The transverse-field Ising model on a triangle of triangles, at Γ = 4

With Pauli matrices on 9 sites, H = C − Γ Σ Xᵢ and C = Σ J ZᵢZⱼ over 12 bonds:
J = 1 on 1–9, 3–4, 6–7
J = −1 on 1–2, 1–3, 2–3, 4–5, 4–6, 5–6, 7–8, 7–9, 8–9
Bound the lowest energy E₀.

Bounds are rounded outwards (lower ones down, upper ones up), and the values g(b) are rounded down before they are summed. Errors come from the printed bounds.

C is least, −10, in 6 configurations, such as {1,2,3} down, which frustrates 6–7. So −10 − 9×4 = −46 ≤ E₀ ≤ −36, the energy with every X = 1. Give each site half of its bonds' energy, of size at most ½Σ|J|. Xᵢ anticommutes with that, so E₀ ≥ −3×√(4² + 1²) − 6×√(4² + 1.5²) ≥ −38.002.

No off-diagonal element is positive, so E₀ ≥ min Hψ/ψ over configurations, for any ψ > 0 (Barta). Take ψ = r^(C/2) with r = 0.88. If flipping site i raises C by 2bᵢ, then Hψ/ψ = Σ g(bᵢ) with g(b) = −b/2 − 4×0.88ᵇ, which is at least −4.226 at b = 3, −4.098 at 2, −4.02 at 1, −4 at 0, −4.046 at −1, −4.166 at −2, −4.37 at −3. The worst configuration at each value of C:
C | configurations | down spins of the worst | Hψ/ψ
−10 | 6 | {1,2,3} | 4g(3) + 3g(2) + 2g(1) ≥ −37.238
−8 | 12 | {1,2,3,6} | 4g(3) + 2g(2) + g(1) + g(0) + g(−1) ≥ −37.166
−6 | 20 | {1,2,3,5} | 3g(3) + 2g(2) + 2g(1) + g(−1) + g(−2) ≥ −37.126
−4 | 60 | {1,2,3,4} | 2g(3) + 2g(2) + 2g(1) + g(0) + g(−1) + g(−3) ≥ −37.104
−2 | 96 | {1,2,5,6} | 2g(3) + g(2) + 2g(1) + 2g(0) + 2g(−3) ≥ −37.33
0 | 100 | {1,3,4} | g(3) + g(2) + 2g(1) + g(0) + 2g(−1) + g(−2) + g(−3) ≥ −36.992
2 | 108 | {1,3,6,7} | 4g(1) + 2g(0) + g(−2) + 2g(−3) ≥ −36.986
4 | 84 | {1,2,6,7} | 2g(1) + 3g(0) + g(−1) + 3g(−3) ≥ −37.196
6 | 26 | {2,6,7} | 2g(0) + 4g(−1) + g(−2) + 2g(−3) ≥ −37.09
So Barta's bound is E₀ ≥ −37.33.

The eigenvector certifies −36.82744 ≤ E₀ ≤ −36.82743. It has mean X ≈ 0.97, and weight ≈ 0.041 on the 6 minima of C. Optimized Barta and Rayleigh bounds, with sizes counted after symmetry, and errors from that upper end relative to the 0.82743 that it gains below −36:
  log ψ ∝ C (1 parameter): −37.321 (60%) and −36.8233 (0.50%)
  a weight per bond (3 parameters): −37.220 (47%) and −36.8236 (0.46%)
  + ZᵢZⱼ at distance 2 (5 parameters): −36.881 (6.5%) and −36.82736 (<0.01%)
  + all ZᵢZⱼ (8 parameters): −36.863 (4.3%) and −36.82741 (<0.01%)
  + any function of each bᵢ (9 parameters): −36.8348 (0.89%) and −36.82743 (<0.01%)
Minimizing ⟨H⟩ subject only to ⟨O†O⟩ ≥ 0 needs no enumeration. It gives −36.842 (1.8%; 26 moments) with O spanned by 1 and single Paulis, −36.842 (1.8%; 51 moments) with bond ZZ too and −36.82746 (<0.01%; 286 moments, 0.3 s) with all bond strings.

The two simple lower bounds at other fields, each retuned, with wC shared out among the sites and the rest bounded by C's minimum:
Γ | w | anticommutation ≥ | r | Barta ≥ | E₀ ≤
0.25 | 0.3 | −11.27 | 0.404 | −10.40 | −10.16
1 | 1 | −15.06 | 0.647 | −13.64 | −12.87
3 | 1 | −29.62 | 0.845 | −28.78 | −28.14
10 | 1 | −90.83 | 0.9502 | −90.51 | −90.31